Matching powers in a factorization for a sextic potential in three dimensions

(a) A particle in three dimensions has H = −∇² + V with V = r⁶/4 + r⁴ − 9r²/2 (ħ²/2m = 1). E₀ is its lowest energy with angular momentum ℓ = 3. Choose the factorization so as to cancel as much of V as possible. Does it give E₀ exactly?
(b) As in (a), with V = 9r⁶/4 + 3r⁴ − 31r²/2.
(c) As in (a), with V = 4r⁶ + 4r⁴ − 21r².

Bounds are rounded outwards (lower ones down, upper ones up). Percentages come from the rounded numbers as printed.

(a) Writing ψ = r³Yf(r), with Y a spherical harmonic, makes f a radial function in 9 dimensions, with ∇²f = f″ + 8f′/r and weight r⁸.

For real W(r), integrating ‖f′ + Wf‖² by parts gives H = A†A + U, with A = d/dr + W and U = V + div W − W², where div W = W′ + 8W/r (it is enough to treat f that vanish near r = 0). As A†A ≥ 0, E₀ ≥ inf U, and a number lies under U if the difference can be written with no negative term. Take W = ar³ + br, and cancel the coefficients in U of
  r⁶: 1/4 − a² = 0, take a = 1/2
  r⁴: 1 − 2ab = 1 − b = 0, so b = 1

With W = r³/2 + r,
  div W = 11r²/2 + 9 and W² = r⁶/4 + r⁴ + r²
  U = 9
is constant. A annihilates χ = exp(−∫W), and χ = e^(−r⁴/8 − r²/2) has finite energy. So E₀ = 9 exactly.

For comparison: take f = φ = r^(3/2) e^(−3r²/2), so that f′/φ = 3/(2r) − 3r. Averaging over the normalized φ², ⟨rⁿ⁺²⟩/⟨rⁿ⟩ = (n + 12)/6, so ⟨1/r²⟩ = 3/5, ⟨r²⟩ = 2, ⟨r⁴⟩ = 14/3 and ⟨r⁶⟩ = 112/9. Then
  kinetic = ⟨9r² − 9 + 9/(4r²)⟩ = 18 − 9 + 27/20 = 207/20
  potential = ⟨r⁶/4 + r⁴ − 9r²/2⟩ = 28/9 + 14/3 − 9 = −11/9
and E₀ ≤ 207/20 − 11/9 = 1643/180 < 9.13. That is too high by 1.0% of the height above the bottom of the well (12.7).

(b) Take W = ar³ + br, and cancel the coefficients in U of
  r⁶: 9/4 − a² = 0, take a = 3/2
  r⁴: 3 − 2ab = 3 − 3b = 0, so b = 1

With W = 3r³/2 + r,
  div W = 33r²/2 + 9 and W² = 9r⁶/4 + 3r⁴ + r²
  U = 9
is constant. A annihilates χ = exp(−∫W), and χ = e^(−3r⁴/8 − r²/2) has finite energy. So E₀ = 9 exactly.

For comparison: take f = φ = r² e^(−5r²/2), so that f′/φ = 2/r − 5r. Averaging over the normalized φ², ⟨rⁿ⁺²⟩/⟨rⁿ⟩ = (n + 13)/10, so ⟨1/r²⟩ = 10/11, ⟨r²⟩ = 13/10, ⟨r⁴⟩ = 39/20 and ⟨r⁶⟩ = 663/200. Then
  kinetic = ⟨25r² − 20 + 4/r²⟩ = 65/2 − 20 + 40/11 = 355/22
  potential = ⟨9r⁶/4 + 3r⁴ − 31r²/2⟩ = 5967/800 + 117/20 − 403/20 = −5473/800
and E₀ ≤ 355/22 − 5473/800 = 81797/8800 < 9.30. That is too high by 1.5% of the height above the bottom of the well (19.4).

(c) Take W = ar³ + br, and cancel the coefficients in U of
  r⁶: 4 − a² = 0, take a = 2
  r⁴: 4 − 2ab = 4 − 4b = 0, so b = 1

With W = 2r³ + r,
  div W = 22r² + 9 and W² = 4r⁶ + 4r⁴ + r²
  U = 9
is constant. A annihilates χ = exp(−∫W), and χ = e^(−r⁴/2 − r²/2) has finite energy. So E₀ = 9 exactly.

For comparison: take f = φ = r³ e^(−3r²), so that f′/φ = 3/r − 6r. Averaging over the normalized φ², ⟨rⁿ⁺²⟩/⟨rⁿ⟩ = (n + 15)/12, so ⟨1/r²⟩ = 12/13, ⟨r²⟩ = 5/4, ⟨r⁴⟩ = 85/48 and ⟨r⁶⟩ = 1615/576. Then
  kinetic = ⟨36r² − 36 + 9/r²⟩ = 45 − 36 + 108/13 = 225/13
  potential = ⟨4r⁶ + 4r⁴ − 21r²⟩ = 1615/144 + 85/12 − 105/4 = −1145/144
and E₀ ≤ 225/13 − 1145/144 = 17515/1872 < 9.36. That is too high by 1.6% of the height above the bottom of the well (22.0).